Bottom of the lowest band, from local energies, in a hexagonal lattice with plane group p3

A particle in the infinite continuum has H = −∇² + V, where

V = −0.1 C₁ − 0.05 C₂ − 0.05 C₃
C₁ = cos x + cos y + cos(x − y)
C₂ = sin(2x − y) − sin(x − 2y) − sin(x + y)
C₃ = sin 2x − sin 2y − sin(2x − 2y)

The coordinates are the phases bᵢ·r of the cell's reciprocal basis, so ∇² = ∂x² + ∂x∂y + ∂y², with energies in units of ħ²b₁²/2m. Reciprocal vectors G = (h, j) have integer entries, and |G|² = h² + hj + j². Bound the least energy E₀, which is measured from V's mean.

Bounds are rounded outwards (lower ones down, upper ones up). Percentages come from the printed numbers.

Term by term V ≥ −(0.1×3 + 0.05×3 + 0.05×3) = −0.6, and subdividing the cell proves V ≥ v = −0.301. To improve on E₀ ≥ −0.301, write H = (∇ + ∇S)†·(∇ + ∇S) + ε, with S real and periodic. Here ε = V + ∇²S − |∇S|² is the local energy of exp(−S). The first term is nonnegative and annihilates exp(−S), so min ε ≤ E₀ ≤ max ε (Barta).

Build S from C₁, C₂ and C₃. Each symmetrized wave C below has −∇²C = tC, so its coefficient in ∇Cᵢ·∇Cⱼ is that in CᵢCⱼ times (tᵢ + tⱼ − t)/2.

wave | t | size at most
C₁ | 1 | 3
C₂ | 3 | 3
C₃ | 4 | 3
C₄ = sin x − sin y − sin(x − y) | 1 | 3
C₅ = cos(2x − y) + cos(x − 2y) + cos(x + y) | 3 | 3
C₆ = cos 2x + cos 2y + cos(2x − 2y) | 4 | 3
C₇ = cos(3x − y) + cos(2x − 3y) + cos(x + 2y) | 7 | 3
C₈ = sin(3x − y) − sin(2x − 3y) − sin(x + 2y) | 7 | 3
C₉ = cos(3x − 2y) + cos(2x + y) + cos(x − 3y) | 7 | 3
C₁₀ = sin(3x − 2y) − sin(2x + y) − sin(x − 3y) | 7 | 3
C₁₁ = cos 3x + cos 3y + cos(3x − 3y) | 9 | 3
C₁₂ = sin 3x − sin 3y − sin(3x − 3y) | 9 | 3
C₁₃ = cos(4x − 2y) + cos(2x − 4y) + cos(2x + 2y) | 12 | 3
C₁₄ = cos(4x − y) + cos(3x − 4y) + cos(x + 3y) | 13 | 3
C₁₅ = cos(4x − 3y) + cos(3x + y) + cos(x − 4y) | 13 | 3
C₁₆ = cos 4x + cos 4y + cos(4x − 4y) | 16 | 3

C₁² = 3/2 + C₁ + C₅ + (1/2) C₆, so |∇C₁|² = 3/2 + (1/2) C₁ − (1/2) C₅ − (1/2) C₆
C₁C₂ = (1/2) C₈ + (1/2) C₁₀, so ∇C₁·∇C₂ = −(3/4) C₈ − (3/4) C₁₀
C₁C₃ = (1/2) C₄ + (1/2) C₈ − (1/2) C₁₀ + (1/2) C₁₂, so ∇C₁·∇C₃ = C₄ − (1/2) C₈ + (1/2) C₁₀ − C₁₂
C₂² = 3/2 − C₅ + C₁₁ − (1/2) C₁₃, so |∇C₂|² = 9/2 − (3/2) C₅ − (3/2) C₁₁ + (3/2) C₁₃
C₂C₃ = −(1/2) C₇ + (1/2) C₉ − (1/2) C₁₄ + (1/2) C₁₅, so ∇C₂·∇C₃ = (3/2) C₁₄ − (3/2) C₁₅
C₃² = 3/2 − C₆ + C₁₃ − (1/2) C₁₆, so |∇C₃|² = 6 − 2 C₆ − 2 C₁₃ + 2 C₁₆

For S = s₁C₁ + s₂C₂ + s₃C₃, ε has mean −1.5 s₁² − 4.5 s₂² − 6 s₃², and its terms include C₁ times −0.1 − s₁ − 0.5 s₁², C₂ times −0.05 − 3 s₂ and C₃ times −0.05 − 4 s₃.

The coefficients −0.1, −1/60 and −0.0125 would make ∇²S cancel V. Tuned for a term-by-term estimate, S = −0.1 C₁ − 0.017 C₂ − 0.012 C₃ gives
ε = −0.0171645 − 0.005 C₁ + 0.001 C₂ − 0.002 C₃ − 0.0024 C₄ + 0.0054335 C₅ + 0.005288 C₆ + 0.00375 C₈ + 0.00135 C₁₀ + 0.0004335 C₁₁ + 0.0024 C₁₂ − 0.0001455 C₁₃ − 0.000612 C₁₄ + 0.000612 C₁₅ − 0.000288 C₁₆.
The waves add up to at most 0.09214 in size, so E₀ ≥ −0.1094.

Tuned for the true minimum, S = −0.1 C₁ − 0.016 C₂ − 0.012 C₃ gives
ε = −0.017016 − 0.005 C₁ − 0.002 C₂ − 0.002 C₃ − 0.0024 C₄ + 0.005384 C₅ + 0.005288 C₆ + 0.0036 C₈ + 0.0012 C₁₀ + 0.000384 C₁₁ + 0.0024 C₁₂ − 0.000096 C₁₃ − 0.000576 C₁₄ + 0.000576 C₁₅ − 0.000288 C₁₆.
At (0, π/2), ε ≈ −0.0387, and subdivision proves −0.0402 ≤ ε ≤ 0.006 everywhere.

Since min ε is concave in S, it can be maximized numerically, and then proved by subdivision. The listed waves join S in order of their terms' sizes in the last ε above. The shortfall is measured from the upper end of −0.01859131 ≤ E₀ ≤ −0.01859130, which Ritz's method and a Schur complement give in 445 fully symmetric functions (the ground state is positive, so it has that symmetry).

waves in S | rounded coefficients of C₁, C₂, C₃ | E₀ ≥ | relative shortfall | time
C₁, C₂ and C₃ | −0.100, −0.015, −0.012 | −0.0388 | 109% | 42 ms
+ C₅, C₆ | −0.10, −0.017, −0.012 | −0.0313 | 68% | 53 ms
+ C₄, C₈, C₁₂ | −0.10, −0.017, −0.012 | −0.0222 | 19% | 66 ms
+ C₇, C₉, C₁₀, C₁₁, C₁₃, C₁₄, C₁₅, C₁₆ | −0.10, −0.017, −0.012 | −0.01952 | 5.0% | 0.1 s
+ 16 more from the previous row's ε | −0.10, −0.017, −0.012 | −0.01935 | 4.1% | 0.3 s

Second-order perturbation theory gives −0.1²×(3/2)/1 − 0.05²×(3/2)/3 − 0.05²×(3/2)/4 ≈ −0.0171875, which is provably too high, by about 7.6% of |E₀|.

Scale V by λ, and compare the first row's bound and relative shortfall with those of the Schur complement on the 7 functions of least t, which lowers λV among the rest to a floor proved afresh for each λ. Barta's bounds use the unrounded coefficients.

λ | E₀ at most | floor of λV | rounded coefficients in S | Barta | Schur
1 | −0.01859130 | −0.301 | −0.100, −0.015, −0.012 | −0.0388 (109%) | −0.01859178 (0.0026%)
4 | −0.31561 | −1.21 | −0.28, −0.046, −0.039 | −0.453 (44%) | −0.31603 (0.13%)
16 | −2.846 | −4.81 | −0.62, −0.11, −0.10 | −3.04 (6.8%) | −2.906 (2.1%)

The Schur bound is the higher at each of these depths.